Grand potential of free fermions on a two-dimensional net with coordination 3, 4 and 5 at T = 1/2

The infinite net has sites A, B and C in each cell (r₁,r₂). The bonds are A–B, A–C(−1,−1), A–C(−1,1), B–B(0,1), B–C, C–C(0,1) and their translates, where a bare letter means cell 0. Spinless fermions hop with the one-particle matrix h, whose elements are −1 on every bond, with site energies 1 on A and −1 on B, C measured from the chemical potential. With Boltzmann's constant 1, bound W = −1/6 − T ln 2 − Ω, where Ω is the grand potential per site.

Bounds are rounded outwards (lower ones down, upper ones up), and the gaps between them come from the printed numbers.

Over h's eigenvalues ε, Ω = ⟨ε⟩/2 − T⟨ln 2cosh(ε/2T)⟩. So W is the mean of g(x) = (1/2) ln cosh(√x) over the spectrum of x = h². As a sum of T ln(1 + x/ν²) over Matsubara frequencies ν, g has derivatives of alternating sign. The absolute entries of h map the site weights (2, 2, 3) to (10, 11, 15), at most 11/2 times as much, so x ≤ 121/4.

Summing the squares in a row of hᵏ gives the diagonal of h²ᵏ.
At A, h²: 4×1² = 4; h⁴: 4² + 2² + 9×1² = 29; h⁶: 2×9² + 7² + 4×4² + 9×2² + 15×1² = 326; h⁸: 32² + 29² + 2×19² + 2×17² + 2×16² + 3×14² + 3×8² + 6² + 2×5² + 8×4² + 4×3² + 11×2² + 4×1² = 4755.
At B, h²: 5×1² = 5; h⁴: 5² + 5×2² + 8×1² = 53; h⁶: 13² + 3×11² + 7² + 2×6² + 4×4² + 2×3² + 6×2² + 12×1² = 771; h⁸: 53² + 2×40² + 38² + 2×32² + 2×21² + 4×17² + 2×16² + 2×14² + 2×8² + 2×7² + 3×6² + 10×4² + 6×3² + 6×2² + 6×1² = 13021.
At C, h²: 6×1² = 6; h⁴: 6² + 8×2² + 5×1² = 73; h⁶: 2×15² + 13² + 12² + 2×9² + 2×6² + 5×4² + 2×3² + 7×2² + 9×1² = 1132; h⁸: 73² + 4×40² + 38² + 2×37² + 32² + 2×19² + 2×17² + 3×14² + 5×8² + 2×7² + 2×6² + 4×5² + 6×4² + 6×3² + 7×2² + 4×1² = 19595.

For k = 0, 1, …, the moments mₖ = ⟨xᵏ⟩ begin 1, 5, 155/3, 743, 12457, 677995/3, 12891425/3, 252861827/3. The means of (121/4 − x)xᵏ begin 101/4, 1195/12, 9839/12, 40075/4, 1809911/12, 30471695/12.

A Gauss, Radau or Lobatto rule replaces the spectrum by a few weighted nodes with the same moments up to order K, fixing none, one or both ends of x's range as nodes. The others are the roots of a polynomial that is orthogonal under the weight which vanishes at those ends. The rule integrates a Hermite interpolant of g, whose remainder has one sign, so rules with a node at 0 give lower bounds and the others upper bounds.
K = 1: Lobatto gives (101/121) g(0) + (20/121) g(121/4), so W ≥ 0.397.
   Gauss gives g(5), so W ≤ 0.778.
K = 2: Radau gives (16/31) g(0) + (15/31) g(31/3), so W ≥ 0.610.
   Radau gives 0.95985 g(1195/303) + 0.040147 g(121/4) ≈ 0.6294 + 0.0965, so W ≤ 0.726.
K = 3: Lobatto gives 0.4349 g(0) + 0.54936 g(8.2335) + 0.015765 g(121/4) ≈ 0 + 0.5987 + 0.0379, so W ≥ 0.636.
   Gauss, from the roots of 120x² − 2181x + 4705, gives 0.8103 g(2.502) + 0.1897 g(15.67) ≈ 0.377 + 0.310, so W ≤ 0.687.
K = 4: Radau, from the roots of 4705x² − 107535x + 412032, gives 0.2850 g(0) + 0.5992 g(4.869) + 0.1158 g(17.99) ≈ 0 + 0.457 + 0.205, so W ≥ 0.662.
   Radau, from the roots of 776596x² − 12335285x + 23431477, gives 0.7640 g(2.206) + 0.2308 g(13.68) + 0.005207 g(121/4) ≈ 0.322 + 0.347 + 0.013, so W ≤ 0.682.
K = 5: Lobatto, from the roots of x² − 20.91097x + 71.56322, gives 0.2515 g(0) + 0.6063 g(4.311) + 0.140277 g(16.5999) + 0.001906 g(121/4) ≈ 0 + 0.42403 + 0.23717 + 0.00458, so W ≥ 0.6657.
   Gauss, from the roots of 176173x³ − 5170347x² + 36217143x − 44847659, gives 0.61880 g(1.5723) + 0.304433 g(8.323) + 0.0767638 g(19.453) ≈ 0.19773 + 0.33410 + 0.14269, so W ≤ 0.6746.

Gaps are relative to the last row's midpoint, W ≈ 0.671, and some odd K are skipped.
K | W ≥ | W ≤ | gap/W
6 | 0.6695 | 0.6734 | 0.58%
7 | 0.6700 | 0.6719 | 0.28%
8 | 0.67067 | 0.67154 | 0.13%
10 | 0.67091 | 0.67111 | 0.030%
12 | 0.670972 | 0.671017 | 0.0067%
14 | 0.670986 | 0.670997 | 0.0016%
16 | 0.6709896 | 0.6709922 | 0.00039%
18 | 0.67099041 | 0.67099106 | 9.7×10⁻⁵%
These rules and 20 exact moments took 0.2 s. The high-temperature series begins 5/4 − 155/72 + 743/90 − 211769/5040 ≈ −34.66, with growing terms. Over a range of T, K = 8 gives:
T | W ≥ | W ≤
2 | 0.285036 | 0.285037
1 | 0.475906 | 0.475914
1/2 | 0.67067 | 0.67154
1/4 | 0.8072 | 0.8154
1/8 | 0.880 | 0.900

The derivatives of ½√x tanh(√x/2T) and of √x alternate too. At K = 18, the first gives the energy −1.0876080 ≤ ⟨H − μN⟩ ≤ −1.0876002 per site, hence for the entropy s = (⟨H − μN⟩ − Ω)/T, 0.193245 ≤ s ≤ 0.193263. The second gives −1.1428 ≤ Ω ≤ −1.1350 at T = 0.